Sturmian bounds for H₆⁵⁺ as a hexagon

Nuclei 1–6, each of charge 1, are fixed in order around a regular hexagon of side 3 about the origin of the xy plane, with 1 on the x axis. An electron in ℝ³, at distances r₁, …, r₆ from them, has H = −½Δ − 1/r₁ − … − 1/r₆ in atomic units. We enclose its ground energy E.

Bounds are rounded outwards (lower ones down, upper ones up). Gaps come from the printed bounds.

The point group D₆h makes all 6 sites equivalent. The table gives the distances Rᵢⱼ, the potential of the other charges Zⱼ, and ⟨H⟩ (rounded up) in each nucleus's own 1s orbital. Distances, overlaps and matrices are shown rounded, but used unrounded.
site | to 1 | to 2 | to 3 | to 4 | to 5 | to 6 | Σ Zⱼ/Rᵢⱼ | 1s energy
1 | 0 | 3 | 5.20 | 6 | 5.20 | 3 | 1.22 | −1.71
Site 1 gives E ≤ −1.71, and merging all 6 units of charge gives E ≥ −18.

In the inner product of −½Δ + k²/2, k/rᵢ = Σₙ Pᵢₙ/n, where Pᵢₙ projects on the n² Sturmians of shell n about site i (hydrogen orbitals, all with exponent k). So H ≥ −k²/2 exactly when K = Σ ZᵢPᵢₙ/n is at most k (Birman–Schwinger). Past shell N, replacing 1/n by 1/(N+1) raises K and gives a lower bound on E, while replacing it by 0 gives an upper bound. As Σₙ Pᵢₙ = 1, either leaves a finite matrix.

For N = 1, K ≤ 3 + ½Σ ZᵢPᵢ₁, and that sum's nonzero eigenvalues are those of Mᵢⱼ = S(Rᵢⱼ)Zⱼ, with the overlap S(R) = (1+kR)e^(−kR). For a positive v, the top one lies between the least and greatest (Mv)ᵢ/vᵢ (Collatz–Wielandt). At k = 3.55, S(3) = 0.00028 and the rest are under 0.0005. Each row sums to 1 + 2×0.00028 + …, which unrounded is at most 1.001. So K ≤ 3 + 1.001/2 ≤ 3.55, and E ≥ −6.30125.
For the upper bound, K ≥ Σ ZᵢPᵢ₁. At k = 1.23, S(3) = 0.117, S(5.20) = 0.012 and S(6) = 0.0052. Each row sums to 1 + 2×0.117 + 2×0.012 + 0.0052, which unrounded is at least 1.264. So K reaches 1.264 ≥ 1.23, and E ≤ −0.75645.

For N = 2, K ≤ 2 + Σ Zᵢ(2Pᵢ₁/3 + Pᵢ₂/6). The ground state is positive, hence symmetric, which leaves 3 functions: the 1s, the 2s and the 2p that points away from the centroid, each summed over equivalent sites and divided by the root of their number. With w = kR, overlaps along a bond are e^(−w) times −2w²/3 (1s, 2s), 1+w−2w²/3+w³/3 (2s, 2s), 2w(1+w)/3 (1s, facing 2p), w(1+w−w²)/3 (2s, facing 2p), 1+w−w³/3 (parallel 2pσ) and 1+w+w²/3 (2pπ). At k = 2.7, let G be the Gram matrix, and d be 2.7 − 2 divided by 2Zᵢ/3 or Zᵢ/6. Then G ≤ diag(d) proves K ≤ k.
G | 1s | 2s | 2p | d
1s | 1.006 | −0.027 | −0.015 | 1.05
2s | −0.027 | 1.088 | 0.048 | 4.2
2p | −0.015 | 0.048 | 1.041 | 4.2
diag(d) − G has the positive pivots 0.0444, 3.10 and 3.15, so E ≥ −3.645.

More shells, with k tuned, give these bounds in interval arithmetic. Only functions invariant under D₆h are needed, as the ground state is positive.
N | functions | tail 6/(N+1) | lower | upper | gap/(−E) | time
1 | 1 | 3 | −6.13 | −0.78 | 281% | 10 ms
2 | 3 | 2 | −3.57 | −1.01 | 134% | 10 ms
3 | 7 | 3/2 | −2.59 | −1.31 | 67% | 9 ms
4 | 13 | 6/5 | −2.18 | −1.57 | 32% | 10 ms
6 | 34 | 6/7 | −1.96 | −1.82 | 7.3% | 10 ms
8 | 70 | 2/3 | −1.927 | −1.882 | 2.4% | 20 ms
12 | 203 | 6/13 | −1.914 | −1.899 | 0.79% | 60 ms
16 | 444 | 6/17 | −1.9107 | −1.9050 | 0.30% | 0.3 s
20 | 825 | 2/7 | −1.9097 | −1.9066 | 0.16% | 0.9 s
From N = 12 to 20 the gap falls like N^−3.1. The upper bound passes site 1's −1.71 by N = 6. An uncertified Ritz calculation in 294 Gaussians gives −1.9084.

A cut only misprices the weight beyond it. Here, uncertified, are the N = 20 trial state's weights ⟨Pᵢₙ⟩ in percent, the Gaussians' ⟨1/rᵢ⟩ = −∂E/∂Zᵢ, and the same derivative of the N = 2 lower bound.
site | n=1 | 2 | 3 | 4 | 5 | 6 | n>6 | ⟨1/rᵢ⟩ | at N=2
1 | 10.3 | 11.0 | 14.5 | 18.4 | 16.8 | 12.2 | 16.8 | 0.378 | 1.18
So ⟨−½Δ⟩ ≈ −1.908 + 6×0.378 ≈ 0.36.

Multiplying every length by t, at N = 20, with the nuclear repulsion U ≥ 3.654/t:
t | E | gap/(−E) | E + U at least
0.25 | [−5.61002, −5.60921] | 0.014% | 9.00
0.5 | [−3.3399, −3.3387] | 0.036% | 3.96
0.75 | [−2.4124, −2.4105] | 0.079% | 2.45
1 | [−1.9097, −1.9066] | 0.16% | 1.74
1.25 | [−1.5982, −1.5932] | 0.31% | 1.32
1.5 | [−1.3907, −1.3825] | 0.59% | 1.04
2 | [−1.144, −1.124] | 1.8% | 0.683